Closed-form bounds for an acyclic C₁₄H₁₆ non-Kekulé diradical in the Hubbard model

The molecule is C₁₄H₁₆, with the SMILES [CH2]C=C(C=C)C(=CC=CC=C)C([CH2])=C. Its 14 carbons, numbered in that order, have one π orbital each, and the 13 bonds are 1–2–3–4–5, 6–7–8–9–10–11, 12–13, 3–6, 6–12 and 12–14. The Hamiltonian is H = −t Σ hᵢⱼ + U Σ nᵢ↑nᵢ↓, where hᵢⱼ = Σσ (c†ᵢσ cⱼσ + h.c.) hops along a bond. Here t = 1 and U = 6, so energies are in units of t.

We bracket E₀, the lowest energy of this finite lattice model with 14 π electrons, from the bond graph and its spectrum. Working figures are rounded, while bounds come from interval arithmetic.

Bounds are rounded outwards (lower ones down, upper ones up), and working figures to the nearest. Gaps and percentages come from the printed bounds.

The graph is bipartite, with the seven atoms 1, 3, 5, 7, 9, 11 and 12 on one sublattice and seven on the other, so by Lieb's theorem the ground state has spin 0. Its adjacency matrix A has two zero eigenvalues, and the others are ±x, where y = x² solves y⁶ − 13y⁵ + 63y⁴ − 144y³ + 160y² − 79y + 12 = 0. So x = 2.2410, 1.7321, 1.5784, 1.1070, 1 and 0.5107. Dropping the repulsion gives E₀ ≥ −2Σx ≥ −16.339.

Langer and Mattis's bound splits H − 21 by spin, into two copies of Tσ + 1.5Σsᵢ(nᵢσ − ½), where Tσ is one spin's hopping and sᵢ = 2nᵢ,−σ − 1 = ±1 is conserved. With s the diagonal matrix of those signs, each is at least −½tr√(A² + 2.25 − 1.5(As + sA)). Changing sign on one sublattice reverses only the last term, so by concavity it can be dropped:
E₀ ≥ 21 − tr√(A² + 2.25) ≈ 21 − 2(2.6967 + 2.2913 + 2.1775 + 1.8643 + 1.8028 + 1.5846) − 2×1.5 = −6.8344, and the certified bound is E₀ ≥ −6.835.

Counting closed walks avoids the eigenvalues. From tr A² = 26, Jensen's inequality gives E₀ ≥ 21 − 14√(13/7 + 2.25) ≥ −7.373. The graph has 13 bonds, 15 two-bond paths, 17 three-bond paths and three three-armed stars, so tr A⁴ = 2×13 + 4×15 = 86 and tr A⁶ = 2×13 + 12×15 + 6×17 + 12×3 = 344. The Gauss rule with these moments of y = x² has nodes at the roots of 44y² − 215y + 129, 0.7004 and 4.1860, with weights 9.3539 and 4.6461. It can only overestimate √(y + 2.25), whose fourth derivative is negative, so E₀ ≥ −6.854, which recovers 96% of the 0.538 that Jensen lost.

For upper bounds, let the two spins fill the negative levels of −A with opposite staggered potentials ±Δ. At Δ = 2.7, with ω = √(x² + Δ²), each eigenvalue ±x contributes −x²/ω to the hopping energy and Δ/ω to the total staggered moment.

x | eigenvalues | ω | x²/ω | Δ/ω
2.2410 | 2 | 3.5089 | 1.4312 | 0.7695
1.7321 | 2 | 3.2078 | 0.9353 | 0.8417
1.5784 | 2 | 3.1275 | 0.7966 | 0.8633
1.1070 | 2 | 2.9181 | 0.4199 | 0.9253
1.0000 | 2 | 2.8792 | 0.3473 | 0.9378
0.5107 | 2 | 2.7479 | 0.0949 | 0.9826
0.0000 | 2 | 2.7000 | 0.0000 | 1.0000

The hopping energy is −8.0504, and the moment per atom is m = 0.90289. Each atom's double occupancy is (1 − mᵢ²)/4, and uneven moments only lower the total, so this spin-density wave's repulsion is at most 21(1 − m²) ≈ 3.8806, and E₀ ≤ −4.169. A self-consistent unrestricted determinant reaches −4.195, with |n↑ − n↓| = 0.95 (13, 14), 0.94 (1, 5, 11), 0.89 (2, 4, 7, 8, 9, 10), 0.85 (3, 6) and 0.84 (12) on the atoms in brackets.

A product of singlets puts the two-electron ground state on 2–3, 4–5, 6–7, 8–9, 10–11 and 12–14 (3 − √13 = −0.6056 each), and leaves one electron on each of atoms 1 and 13. The other seven bonds average to zero, so E₀ ≤ −3.633.

With the unrestricted determinant, −6.835 ≤ E₀ ≤ −4.195, a gap of 63% of that state's binding energy from separate atoms. Redoing the closed-form constructions at other U gives:

U | E₀ ≥ | ≤ spin-density wave | ≤ product of singlets | gap to the best of these
0.5 | −14.925 | −14.632 | −10.593 | 2.0%
1 | −13.675 | −12.955 | −9.369 | 5.6%
2 | −11.605 | −9.857 | −7.416 | 18%
4 | −8.703 | −5.982 | −4.970 | 45%
8 | −5.567 | −3.178 | −2.832 | 75%
16 | −3.101 | −1.615 | −1.477 | 92%